A moment bootstrap for the infinite-U Hubbard model on the Lieb lattice at n = 2/3

Spin-½ electrons move on an infinite two-dimensional lattice with sites A, B and C in each cell, and the operators c are projected so that no site is doubly occupied. Each cell's bonds, with the far end's cell offset in brackets, are A–B, A–C, B–A(1,0), C–A(0,1). Coordination numbers are 4 for A, and 2 for B and C.

  H = −Σ_bonds t T_ij,

with T_ij = Σ_σ (c†_iσ c_jσ + h.c.) and n_i = n_i↑ + n_i↓. Here t = 1. There are n = 2/3 electrons per site, or 2 per cell, and e is the ground-state energy per site. Which families of operators raise the lower bound on e most?

Bounds on e are rounded outwards (lower ones down, upper ones up). Gaps and percentages come from the rounded bounds.

For any operators O_a, the matrix ⟨O_a† O_b⟩ is positive semidefinite. The expectation values (moments) of a ground state averaged over the symmetries of H obey this. So the least energy of all symmetric moments that do, and that have the given density, is a lower bound, which a sum of squares certifies. Sites are named by position, so B10 is site B of cell (1,0). The equations of motion
  [c↑(A11), H] = −[c↑(B01) + c↑(C10) + c↑(B11) + c↑(C11)] + 0.5 n(A11) [c↑(B01) + c↑(C10) + c↑(B11) + c↑(C11)] − (S(A11)·σ [c(B01) + c(C10) + c(B11) + c(C11)])↑,
  [c↑(B00), H] = −[c↑(A00) + c↑(A10)] + 0.5 n(B00) [c↑(A00) + c↑(A10)] − (S(B00)·σ [c(A00) + c(A10)])↑
suggest which O to try, with S_i the spin at i and σ the Pauli matrices.

Positive density matrices on single bonds, kept throughout, give e ≥ −0.9429. At that optimum the amplitudes g = ⟨c†_i↑ c_j↑⟩ around site A have Σg² = 4 × 0.177² ≈ 0.125, within Pauli's limit ⟨n↑⟩(1 − ⟨n↑⟩) = 0.250 × 0.750 ≈ 0.188. Operators are taken from windows: those of radius 0 to 5, counted in bonds, around the site B00 hold 1, 3, 9, 15, 31 and 41 sites. Taking as O every c_i and c†_i in the largest window gives −0.8572. That optimum has Σg² = 4 × 0.1607² ≈ 0.103. The site is empty, spin up or spin down with probabilities 0.375, 0.3125 and 0.3125, and Cauchy–Schwarz limits Σg² to 0.375 × 0.3125 ≈ 0.117. With windows of radius 0, 1, 2, 3 and 5 this bound is −0.9429, −0.9429, −0.8829, −0.8661 and −0.8572.

Upper bounds come from trial states. Uncorrelated sites, filled at random, have energy 0. A Fermi sea with one fixed spin direction on each site (a net spin of 0.33 per site) gives e ≤ −0.6387. Separate strips holding 15/16 of the bonds, in matrix-product states of bond dimension 50, give e ≤ −0.6146. A gap is the distance from a lower bound to −0.6387, relative to the energy 0.6387 gained over the uncorrelated sites.

Each round now tries every remaining family and keeps the best. One-site operators fill the window of radius 4, and the others that of radius 3, which has 14 bonds. Here a pair i, j is a bond; a triple i, j, k is any three connected sites; l is two bonds from i; ñ_i = n_i − 2/3. Adjoints and all spin components are included. The 5-site ρ is the density matrix of the sites B01 C10 A11 B11 C11. A ground state also has ⟨[H, O]⟩ = 0, which is tried for number-conserving O of low degree whose equation needs no new moments. Each entry is the rise of the rounded lower bound, in percent of the distance 0.2185 from −0.8572 to the upper bound, and 0 stands for anything under 0.05.
family | new moments at first | round 1 | round 2 | round 3 | round 4
{n_i, S_i, c†_i c_j} | 210 | 62.6 | 0.4 | 0.1 | 0.6
c_i c_j | 38 | 0 | 0 | 0 | 0.2
ñ_i c_j | 152 | 63.6 | 0.2 | 0.6 | 2.1
S_i c_j | 211 | 64.3 | 4.3 | kept | kept
S_i S_j | 54 | 0 | 0 | 0 | 0
c_i c_j c_k | 205 | 0 | 0 | 0 | 0
c†_i c_l | 127 | 0 | 0 | 0 | 0
c_i c_l | 78 | 0 | 0 | 0 | 0.1
S_i c_l | 359 | 0 | 0 | 4.2 | kept
5-site ρ | 111 | 68.6 | kept | kept | kept
⟨[H, O]⟩ = 0 | 0 | no equations | no equations | 0 | 0.5
Once S_i c_j is in, the gain from S_i c_l grows from 0% to 4.2%. Once S_i c_l is in, the gain from ñ_i c_j grows from 0.6% to 2.1%. Most of what ñ_i c_j offered in round 1 is also supplied by 5-site ρ. Most of what {n_i, S_i, c†_i c_j} offered in round 1 is also supplied by 5-site ρ.

In the ladder each row adds to those above it. The last columns are some uncertified means at one optimum. Sums and limits use their unrounded values.
added | moments | largest matrix | seconds for this solve alone | lower bound | gap | T_ij | S_i·S_j | Σg² | its Cauchy–Schwarz limit
bonds only | 5 | 2 | <0.1 | −0.9429 | 48% | 0.707 | −0.071 | 0.125 | 0.125
c_i | 49 | 41 | <0.1 | −0.8572 | 34% | 0.643 | −0.084 | 0.103 | 0.117
5-site ρ | 160 | 41 | 0.1 | −0.7072 | 11% | 0.530 | −0.045 | 0.070 | 0.125
S_i c_j | 361 | 69 | 0.4 | −0.6977 | 9.2% | 0.523 | −0.064 | 0.068 | 0.125
S_i c_l | 955 | 111 | 3 | −0.6886 | 7.8% | 0.516 | −0.030 | 0.067 | 0.124
ñ_i c_j | 1318 | 139 | 6 | −0.6840 | 7.1% | 0.513 | −0.052 | 0.066 | 0.124
all the others at once | 2280 | 139 | 11 | −0.6836 | 7.0% | 0.513 | −0.050 | 0.066 | 0.124

From the bound −0.6840 after round 4, leaving out c_i costs 0.0232; S_i c_j costs 0.0225; S_i c_l costs 0.0124; ñ_i c_j costs 0.0046; 5-site ρ costs 0.0013.

Result: −0.6836 ≤ e ≤ −0.6387, a gap of 7.0%.